Four electrons in a triple well, in one dimension

Four electrons (ħ = m = 1) move in the continuum on the whole line, in the potential v(x) = −6 exp(−(x + 2)²/0.5625) − 6.5 exp(−x²/0.5625) − 6.5 exp(−(x − 2)²/0.5625). They have the softened Coulomb repulsion w(r) = 1/√(r² + 0.0625). E is the lowest singlet, and E′ the lowest triplet.

Bounds, including those on v and orbital energies, are rounded outwards (lower ones down, upper ones up). Gaps come from the printed numbers.

Cutting the line at ±6 with Neumann conditions can only lower E, and v ≥ −0.001 outside. With one, two, three or four electrons out there, their repulsion dropped and the rest bounded as below, the energy is at least −11.805 − 0.001 = −11.806, −8.583 − 2 × 0.001 = −8.585, −4.651 − 3 × 0.001 = −4.654 or −4 × 0.001 = −0.004. So a lower bound for |x| < 6 holds on the whole line, up to −11.806.

Inside the cuts, orbitals 1 to 4 have energies of at least −4.651, −4.406, −4.048, −1.800. Dropping w gives E ≥ −2 × 4.651 − 2 × 4.406 = −18.114.

A preliminary trial state gives E ≤ −13.28. Bazley's inequality w ≥ P[P(w + c)⁻¹P]⁻¹P − c holds for any projection P and shift c > 0. If P keeps the orbital products with energy under the cutoff −13.28 + 6c, all others stay at or above −13.28, and a finite matrix gives the bound. Projected singly, the pairs in the orbitals (1,1,2,2), even or odd under exchange, would trade means for harmonic means:
pair | number | ⟨w⟩ | 1/⟨1/(w + 0.3)⟩ − 0.3
(1,1) even | 1 | 1.454 | 0.915
(1,2) odd | 3 | 1.268 − 0.740 ≈ 0.528 | 0.486
(1,2) even | 1 | 1.268 + 0.740 ≈ 2.008 | 1.399
(2,2) even | 1 | 1.451 | 0.821
First order is about −18.114 + 1.454 + 3 × 0.528 + 2.008 + 1.451 ≈ −11.617. The cutoff −11.48 keeps 76 singlets and gives −13.546. The best trial state's main configurations in the first eight orbitals have these uncertified weights.
orbitals | energy | in that matrix's lowest state | in the best trial state
(1,1,2,3) | −2 × 4.651 − 4.406 − 4.048 = −17.756 | 0.5829 | 0.6080
(1,1,2,2) | −2 × 4.651 − 2 × 4.406 = −18.114 | 0.2313 | 0.2182
(1,2,2,3) | −4.651 − 2 × 4.406 − 4.048 = −17.511 | 0.1321 | 0.1019
(2,2,3,3) | −2 × 4.406 − 2 × 4.048 = −16.908 | 0.0188 | 0.0234
(1,1,3,3) | −2 × 4.651 − 2 × 4.048 = −17.398 | 0.0088 | 0.0071
(1,2,3,3) | −4.651 − 4.406 − 2 × 4.048 = −17.153 | 0.0069 | 0.0055
(1,2,3,4) | −4.651 − 4.406 − 4.048 − 1.800 = −14.905 | 0.0026 | 0.0037
all others | – | 0.0166 | 0.0322

Rayleigh–Ritz with walls at ±6 gives upper bounds, and gaps are relative to w's effect, 4.79.
c | cutoff | Neumann states | lower | upper | gap | time
0.3 | −11.48 | 76 | −13.55 | −13.27 | 5.8% | 50 ms
0.7 | −9.08 | 202 | −13.45 | −13.30 | 3.1% | 0.11 s
1.5 | −4.28 | 908 | −13.384 | −13.322 | 1.3% | 0.56 s
So −13.384 ≤ E ≤ −13.322. Removing electrons in turn (the least spin is lowest, by Lieb–Mattis) leaves three electrons in [−11.8043, −11.8025], costing 1.5177 to 1.5815, then two electrons in [−8.58270, −8.58267], costing 3.21980 to 3.22163, then one electron in [−4.65059, −4.65058], costing 3.93208 to 3.93212.

The same method encloses the other state.
state | bound without w (inside the cuts) | main orbitals and weight | lower | upper | minus E
lowest triplet | −17.756 | (1,1,2,3), 82% | −13.338 | −13.276 | [−0.016, 0.108]

Other repulsions give:
w | E | E′ − E (≥ 0 by Lieb–Mattis)
0.1/√(r² + 0.0625) | [−17.4933, −17.4908] | [0.2017, 0.2069]
0.25/√(r² + 0.0625) | [−16.709, −16.693] | [0.087, 0.116]
0.5/√(r² + 0.0625) | [−15.558, −15.524] | [0.031, 0.098]
1.5/√(r² + 0.0625) | [−11.37, −11.22] | [0, 0.19]